Closed walks for free fermions on an open chain of eight sites

Each site has one fermion mode, and the number of particles is free. Enclose the lowest eigenvalue E₀ of
  (a) H = (−2c₁†c₂ − c₂†c₃ − 2c₃†c₄ − c₄†c₅ − 2c₅†c₆ − c₆†c₇ − 2c₇†c₈ + h.c.) − c₁†c₁ − c₂†c₂ − c₃†c₃ − c₄†c₄ − c₅†c₅ − c₆†c₆ − c₇†c₇ − c₈†c₈
  (b) H = (−c₁†c₂ − c₂†c₃ − 2c₃†c₄ − c₄†c₅ − 2c₅†c₆ − c₆†c₇ − c₇†c₈ + h.c.)
  (c) H = (c₁†c₂ + c₂†c₃ − c₃†c₄ − c₄†c₅ − c₅†c₆ + c₆†c₇ + c₇†c₈ + h.c.) − c₁†c₁ − c₂†c₂ − c₃†c₃ + c₄†c₄ + c₅†c₅ − c₆†c₆ − c₇†c₇ − c₈†c₈

Bounds, including intermediate ones, are rounded outwards (lower ones down, upper ones up). Percentages come from the rounded numbers as printed.

(a) Let T be the one-particle matrix. Filling its negative levels gives E₀ = (tr T − S)/2, with S = tr |T|. S is bounded through the traces of powers of T, which are sums over closed walks. Here tr T = −8. Applied to each site's unit vector, T, T² and T³ give
  site 1 (and 8, in another order): (−1, −2, 0, 0, 0, 0, 0, 0), (5, 4, 2, 0, 0, 0, 0, 0), (−13, −16, −6, −4, 0, 0, 0, 0)
  site 2 (and 7): (−2, −1, −1, 0, 0, 0, 0, 0), (4, 6, 2, 2, 0, 0, 0, 0), (−16, −16, −12, −6, −2, 0, 0, 0)
  site 3 (and 6): (0, −1, −1, −2, 0, 0, 0, 0), (2, 2, 6, 4, 2, 0, 0, 0), (−6, −12, −16, −18, −6, −4, 0, 0)
  site 4 (and 5): (0, 0, −2, −1, −1, 0, 0, 0), (0, 2, 4, 6, 2, 2, 0, 0), (−4, −6, −18, −16, −12, −6, −2, 0)
Their squared norms add up to tr T² = 2·5 + 2·6 + 2·6 + 2·6 = 46, tr T⁴ = 2·45 + 2·60 + 2·64 + 2·64 = 466 and tr T⁶ = 2·477 + 2·696 + 2·812 + 2·816 = 5602. By Hölder's inequality, √((tr T²)³/tr T⁴) ≤ S ≤ √(n tr T²) for n sites. That is √(46³/466) ≤ S ≤ √(8·46), or 14.4525 ≤ S ≤ 19.1834.

By the rows' sums of absolute values, every level has a size x between 0 and 4. Sum over the levels a polynomial that is nonnegative there, and whose only odd power is x:
  (x − 2)²(4 − x)(x + 8) = −x⁴ + 44x² − 144x + 128, so S ≤ (−466 + 44·46 + 128·8)/144 = 1291/72 ≤ 17.9306
  (x² − 5x + 5)²(x² + 10x + 30) = x⁶ − 35x⁴ + 575x² − 1250x + 750, so S ≤ (5602 − 35·466 + 575·46 + 750·8)/1250 = 17.3936
  x(2x − 5)²(4 − x)(36x² + 324x + 845) = −144x⁶ + 4504x⁴ − 56325x² + 84500x, so S ≥ (144·5602 − 4504·466 + 56325·46)/84500 ≥ 15.3701
Finally, E₀ = (−8 − S)/2.

Hence −12.6968 ≤ E₀ ≤ −11.6850, a gap of 13% of the upper bound's depth below the spectrum's mean (at −4). Numerically (uncertified) E₀ ≈ −12.3768, so the upper bound has 68% of the slack.

(b) Here tr T = 0. Applied to each site's unit vector, T, T² and T³ give
  site 1 (and 8): (0, −1, 0, 0, 0, 0, 0, 0), (1, 0, 1, 0, 0, 0, 0, 0), (0, −2, 0, −2, 0, 0, 0, 0)
  site 2 (and 7): (−1, 0, −1, 0, 0, 0, 0, 0), (0, 2, 0, 2, 0, 0, 0, 0), (−2, 0, −6, 0, −2, 0, 0, 0)
  site 3 (and 6): (0, −1, 0, −2, 0, 0, 0, 0), (1, 0, 5, 0, 2, 0, 0, 0), (0, −6, 0, −12, 0, −4, 0, 0)
  site 4 (and 5): (0, 0, −2, 0, −1, 0, 0, 0), (0, 2, 0, 5, 0, 2, 0, 0), (−2, 0, −12, 0, −9, 0, −2, 0)
So tr T² = 2 + 2·2 + 2·5 + 2·5 = 26, tr T⁴ = 2·2 + 2·8 + 2·30 + 2·33 = 146 and tr T⁶ = 2·8 + 2·44 + 2·196 + 2·233 = 962. By Hölder's inequality, √(26³/146) ≤ S ≤ √(8·26), or 10.9719 ≤ S ≤ 14.4223.

Now x ≤ 3:
  (2x − 3)²(3 − x)(x + 6) = −4x⁴ + 99x² − 243x + 162, so S ≤ (−4·146 + 99·26 + 162·8)/243 = 3286/243 ≤ 13.5227
  (2x² − 7x + 5)²(4x² + 28x + 59) = 16x⁶ − 272x⁴ + 2211x² − 3430x + 1475, so S ≤ (16·962 − 272·146 + 2211·26 + 1475·8)/3430 ≤ 13.1097
  x(x − 2)²(3 − x)(7x² + 49x + 100) = −7x⁶ + 131x⁴ − 1012x² + 1200x, so S ≥ (7·962 − 131·146 + 1012·26)/1200 = 58/5 = 11.6
Finally, E₀ = −S/2.

Hence −6.5549 ≤ E₀ ≤ −5.8, a gap of 13% of the upper bound's depth below the spectrum's mean (at 0). Numerically E₀ ≈ −6.4641, so the upper bound has 88% of the slack.

(c) Here tr T = −4. Applied to each site's unit vector, T, T² and T³ give
  site 1 (and 8): (−1, 1, 0, 0, 0, 0, 0, 0), (2, −2, 1, 0, 0, 0, 0, 0), (−4, 5, −3, −1, 0, 0, 0, 0)
  site 2 (and 7): (1, −1, 1, 0, 0, 0, 0, 0), (−2, 3, −2, −1, 0, 0, 0, 0), (5, −7, 6, 1, 1, 0, 0, 0)
  site 3 (and 6): (0, 1, −1, −1, 0, 0, 0, 0), (1, −2, 3, 0, 1, 0, 0, 0), (−3, 6, −5, −4, 1, −1, 0, 0)
  site 4 (and 5): (0, 0, −1, 1, −1, 0, 0, 0), (0, −1, 0, 3, −2, 1, 0, 0), (−1, 1, −4, 5, −6, 1, 1, 0)
So tr T² = 2·2 + 2·3 + 2·3 + 2·3 = 22, tr T⁴ = 2·9 + 2·18 + 2·15 + 2·15 = 114 and tr T⁶ = 2·51 + 2·112 + 2·88 + 2·81 = 664. By Hölder's inequality, √(22³/114) ≤ S ≤ √(8·22), or 9.6645 ≤ S ≤ 13.2665.

Now x ≤ 3:
  (2x − 3)²(3 − x)(x + 6) = −4x⁴ + 99x² − 243x + 162, so S ≤ (−4·114 + 99·22 + 162·8)/243 = 1006/81 ≤ 12.4198
  (2x² − 7x + 5)²(4x² + 28x + 59) = 16x⁶ − 272x⁴ + 2211x² − 3430x + 1475, so S ≤ (16·664 − 272·114 + 2211·22 + 1475·8)/3430 ≤ 11.6788
  x(x − 2)²(3 − x)(7x² + 49x + 100) = −7x⁶ + 131x⁴ − 1012x² + 1200x, so S ≥ (7·664 − 131·114 + 1012·22)/1200 = 5989/600 ≥ 9.9816
Finally, E₀ = (−4 − S)/2.

Hence −7.8394 ≤ E₀ ≤ −6.9908, a gap of 17% of the upper bound's depth below the spectrum's mean (at −2). Numerically E₀ ≈ −7.5118, so the upper bound has 61% of the slack.